Delsarte–Yudin bounds for 74 pure states on ℂP³ with the Coulomb repulsion 1/r

N = 74 pure states of a system with 4 levels act as classical particles. Unit vectors x and y have the distance r = √(1 − |⟨x,y⟩|²). The energy E sums 1/r over all 2701 pairs, and E₀ is its minimum.

Bounds are rounded outwards (lower ones down, upper ones up). Gaps come from the printed bounds.

With t = |⟨x,y⟩|², a pair has f(t) = 1/(1 − t)^(1/2). The zonal polynomials of ℂP³ are P₁ = (4t − 1)/3, P₂ = (15t² − 10t + 1)/6, P₃ = (56t³ − 63t² + 18t − 1)/10, P₄ = (210t⁴ − 336t³ + 168t² − 28t + 1)/15, … By the addition theorem, each structure factor S_k = 1 + (1/37) Σ_pairs P_k(t) is a sum of squares. For h = Σ c_k P_k,
E = 2738 c₀ − 37 h(1) + Σ_pairs (f − h) + 37 Σ_(k≥1) c_k S_k,
so E₀ ≥ 2738 c₀ − 37 h(1) if h ≤ f and c₁, c₂, … ≥ 0.

Where should h touch f? The uniform moments are ⟨t^j⟩ = 1/4, 1/10, 1/20, 1/35, … If S₁ to S_m vanished, a particle's 73 partners would have Σ t^j = 74⟨t^j⟩ − 1 = 35/2, 32/5, 27/10, 39/35, … up to j = m. Rule m, the Gauss or Radau quadrature for these sums, puts w partners at each root t of a polynomial. As f's derivatives are nonnegative, its Hermite interpolant there is an h ≤ f. Each has c_k ≥ 0, and proves E₀ ≥ 37 Σ w f. The last column is the rule's own 1 + Σ w P_(m+1)(t), which no real configuration can make negative. All entries are calculated from the unrounded t and w.
m | polynomial | t (w) | f(t) | lower bound | S_(m+1)
1 | 146t − 35 | 0.240 (73) | 1.147 | 3097.7 | −5.5
2 | t(175t − 64) | 0 (25.15), 0.366 (47.85) | 1.000, 1.256 | 3153.5 | −2.0
3 | 435t² − 230t + 17 | 0.089 (41.62), 0.440 (31.38) | 1.048, 1.336 | 3164.61 | 0.88
At m = 4, the rule has a root outside (0, 1). Rule 3 has S₅ = 2.4, S₆ = −0.042, S₇ = 1.0, S₈ = 1.4, S₉ = 0.86.

For an explicit h of degree 3, round the nodes to 0.1, 0.1, 0.45, 0.45 (doubled where h is tangent). Calculated unrounded and shown to 5 decimals, f's divided differences are
order 0: 1.05409, 1.05409, 1.3484, 1.3484
order 1: 0.58561, 0.84088, 1.22582
order 2: 0.72934, 1.09983
order 3: 1.05853
h = 1.05409 + 0.58561(t − 0.1) + 0.72934(t − 0.1)² + 1.05853(t − 0.1)²(t − 0.45)
= 0.99806 + 0.54559t + 0.0413t² + 1.05853t³
= 1.19152 + 0.77009 P₁ + 0.49286 P₂ + 0.18902 P₃.
Here f − h = (t − 0.1)²(t − 0.45)² f⁽⁴⁾(ξ)/24 ≥ 0, h(1) = 2.6435 and E₀ ≥ 3164.5.

Rule 3 violates S₆ ≥ 0. Linear programs go further, with h ≤ f proved in interval arithmetic.
degree | k > 3 held at S_k ≈ 0 | nearest shells t (w) with w ≥ 0.01, uncertified | lower bound | next S_k ≤ −0.002 (k ≤ 16) | seconds
6 | 6 | 0 (0.49), 0.091 (41.24), 0.44 (31.26) | 3164.63 | – | 0.04

The best of 1000 numerical descents has, numerically, 74 inequivalent sites, with t from 3×10⁻⁵ to 0.570. Its verified energy gives 3164.63 ≤ E₀ ≤ 3166.01. Random positions average 3241.20, so the correlation energy (the amount that the upper bound saves) is 75.19. Relative to the correlation energy, the gap is 91% at degree 1, 17% at 2, 1.9% at 3 and 1.8% at 6.

Of the remaining gap of 1.38, Σ (f − h) supplies 63.5% (all shares are uncertified, and from unrounded values). Here the trial's pairs are assigned to the relaxed optimum's nearest shell in t:
r | partners, relaxed | partners, trial | share of gap
0.748 | 31.3 | 30.32 | 47.9%
0.954 | 41.2 | 33.97 | 14.4%
1.000 | 0.49 | 8.7 | 1.2%
The S_k supply 36.5%. Forbidding P_k at degree 6 adds the last column to the relative gap. A 0 means zero within the solvers' tolerance.
k | c_k | relaxed S_k | trial S_k | share of gap | loss
1 | 0.764 | 0 | 1.4×10⁻⁵ | under 0.1% | 502%
2 | 0.480 | 0 | 0.00053 | 0.7% | 82%
3 | 0.171 | 0 | 0.013 | 6.0% | 13%
4 | 0 | 0.90 | 1.3 | 0% | 0
5 | 0 | 2.4 | 1.6 | 0% | 0
6 | 0.0167 | 0 | 0.66 | 29.8% | 0.034%

No slack term can exceed the gap, so a ground state has every r ≥ 0.26 (by interval bounds on the last f − h; the trial's least is 0.656) and S₁ ≤ 1.38/(37c₁) ≤ 0.049.